Sturmian bounds for Li₈H₆²⁹⁺ as a cube with a larger concentric octahedron

Nuclei 1–8 (charge 3) are 0.4 from the origin along (±1,±1,±1); nuclei 9–14 (charge 1) are 0.6 from the origin along ±x, ±y and ±z. They are held fixed. An electron in ℝ³, at distances r₁, …, r₁₄ from them, has H = −½Δ − 3/r₁ − … − 3/r₈ − 1/r₉ − … − 1/r₁₄ in atomic units. We enclose its ground energy E.

Bounds are rounded outwards (lower ones down, upper ones up), and the ratios Mv/v up for E's lower bound and down for its upper one. Gaps and percentages of −E come from the printed bounds.

The point group Oh makes the sites within {1–8} and {9–14} equivalent. The table gives the distances Rᵢⱼ, the potential of the other charges Zⱼ, and ⟨H⟩ (rounded up) in each nucleus's own 1s orbital. Distances, overlaps and matrices are shown rounded, but used unrounded.
site | to 1–8 | to 9–14 | Σ Zⱼ/Rᵢⱼ | 1s energy
1 | 0.462 (×3), 0.653 (×3), 0.8 | 0.493 (×3), 0.893 (×3) | 46.5 | −46.2
9 | 0.493 (×4), 0.893 (×4) | 0.849 (×4), 1.2 | 43.3 | −24.2
Site 1 gives E ≤ −46.2, and merging all 30 units of charge gives E ≥ −450.

In the inner product of −½Δ + k²/2, k/rᵢ = Σₙ Pᵢₙ/n, where Pᵢₙ projects on the n² Sturmians of shell n about site i (hydrogen orbitals, all with exponent k). So H ≥ −k²/2 exactly when K = Σ ZᵢPᵢₙ/n is at most k (Birman–Schwinger). Past shell N, replacing 1/n by 1/(N+1) raises K and gives a lower bound on E, while replacing it by 0 gives an upper bound. As Σₙ Pᵢₙ = 1, either leaves a finite matrix.

For N = 1, K ≤ 15 + ½Σ ZᵢPᵢ₁, and that sum's nonzero eigenvalues are those of Mᵢⱼ = S(Rᵢⱼ)Zⱼ, with the overlap S(R) = (1+kR)e^(−kR). For a positive v, the top one lies between the least and greatest (Mv)ᵢ/vᵢ (Collatz–Wielandt). At k = 16.8, S(0.462) = 0.0037, S(0.493) = 0.0024 and the rest are under 0.0005. With v = 1 the greatest ratio is 3.043. So K ≤ 15 + 3.043/2 ≤ 16.8, and E ≥ −141.12.
For the upper bound, K ≥ Σ ZᵢPᵢ₁. At k = 6.1, S(0.462) = 0.228, S(0.493) = 0.198, S(0.653) = 0.093, S(0.8) = 0.045, S(0.849) = 0.035, S(0.893) = 0.028 and S(1.2) = 0.0055. Here are M, with its columns summed over equivalent sites, and a v:
M | 1–8 | 9–14 | v | Mv/v
1 | 6.022 | 0.678 | 2 | 6.360
9 | 2.712 | 1.145 | 1 | 6.569
So K reaches 6.360 ≥ 6.1, and E ≤ −18.605.

For N = 2, K ≤ 10 + Σ Zᵢ(2Pᵢ₁/3 + Pᵢ₂/6). The ground state is positive, hence symmetric, which leaves 6 functions: the 1s, the 2s and the 2p that points away from the centroid, each summed over equivalent sites and divided by the root of their number. With w = kR, overlaps along a bond are e^(−w) times −2w²/3 (1s, 2s), 1+w−2w²/3+w³/3 (2s, 2s), 2w(1+w)/3 (1s, facing 2p), w(1+w−w²)/3 (2s, facing 2p), 1+w−w³/3 (parallel 2pσ) and 1+w+w²/3 (2pπ). At k = 12.5, let G be the Gram matrix, and d be 12.5 − 10 divided by 2Zᵢ/3 or Zᵢ/6. Then G ≤ diag(d) proves K ≤ k.
G | 1s on 1–8 | 2s on 1–8 | 2p on 1–8 | 1s on 9–14 | 2s on 9–14 | 2p on 9–14 | d
1s on 1–8 | 1.071 | −0.248 | −0.178 | 0.053 | −0.189 | −0.165 | 1.25
2s on 1–8 | −0.248 | 1.592 | 0.398 | −0.189 | 0.457 | 0.366 | 5
2p on 1–8 | −0.178 | 0.398 | 1.411 | −0.027 | 0.068 | 0.155 | 5
1s on 9–14 | 0.053 | −0.189 | −0.027 | 1.001 | −0.007 | −0.006 | 3.75
2s on 9–14 | −0.189 | 0.457 | 0.068 | −0.007 | 1.033 | 0.025 | 15
2p on 9–14 | −0.165 | 0.366 | 0.155 | −0.006 | 0.025 | 1.022 | 15
diag(d) − G has the positive pivots 0.179, 3.06, 3.27, 2.70, 13.5 and 13.6, so E ≥ −78.125.

More shells, with k tuned, give these bounds in interval arithmetic. Only functions invariant under Oh are needed, as the ground state is positive.
N | functions | tail 30/(N+1) | lower | upper | gap/(−E) | time
1 | 2 | 15 | −137 | −19 | 202% | 10 ms
2 | 6 | 10 | −75.3 | −33.2 | 72% | 10 ms
3 | 12 | 15/2 | −61.4 | −45.9 | 26% | 9 ms
4 | 21 | 6 | −59.2 | −54.2 | 8.5% | 10 ms
6 | 51 | 30/7 | −58.64 | −58.23 | 0.70% | 20 ms
8 | 100 | 10/3 | −58.57 | −58.42 | 0.26% | 30 ms
12 | 274 | 30/13 | −58.531 | −58.491 | 0.068% | 90 ms
16 | 581 | 30/17 | −58.523 | −58.506 | 0.029% | 0.5 s
20 | 1058 | 10/7 | −58.5203 | −58.5118 | 0.015% | 2.5 s
From N = 12 to 20 the gap falls like N^−3.0. The upper bound passes site 1's −46.2 by N = 4. An uncertified Ritz calculation in 710 Gaussians gives −58.5165.

A cut only misprices the weight beyond it. Here, uncertified, are the N = 20 trial state's weights ⟨Pᵢₙ⟩ in percent, the Gaussians' ⟨1/rᵢ⟩ = −∂E/∂Zᵢ, and the same derivative of the N = 2 lower bound.
site | n=1 | 2 | 3 | 4 | 5 | 6 | n>6 | ⟨1/rᵢ⟩ | at N=2
1 | 7.8 | 21.7 | 33.5 | 26.1 | 8.6 | 1.1 | 1.2 | 2.38 | 4.58
9 | 0.8 | 6.7 | 21.8 | 33.0 | 24.2 | 9.7 | 3.8 | 1.65 | 3.63
So ⟨−½Δ⟩ ≈ −58.52 + 24×2.38 + 6×1.65 ≈ 8.5. Cutting only some sites from 16 shells to 2 drops the lower bound from −58.53 to −67.36 for {1–8} (15% of −E) and −61.91 for {9–14} (5.8%).

Multiplying every length by t, at N = 16, with the nuclear repulsion U ≥ 687.5/t:
t | E | gap/(−E) | E + U at least
0.25 | [−169.465, −169.451] | 0.0083% | 2580
0.5 | [−103.025, −103.010] | 0.015% | 1271
0.75 | [−74.498, −74.482] | 0.021% | 842
1 | [−58.523, −58.506] | 0.029% | 628
1.25 | [−48.278, −48.258] | 0.041% | 501
1.5 | [−41.136, −41.114] | 0.054% | 417
2 | [−31.826, −31.795] | 0.097% | 311
E rises with t (Lieb–Simon), so each row's lower bound holds out to the next, starting from −450 at t = 0. That keeps E + U above Li²⁺'s −4.5 for all t ≤ 2.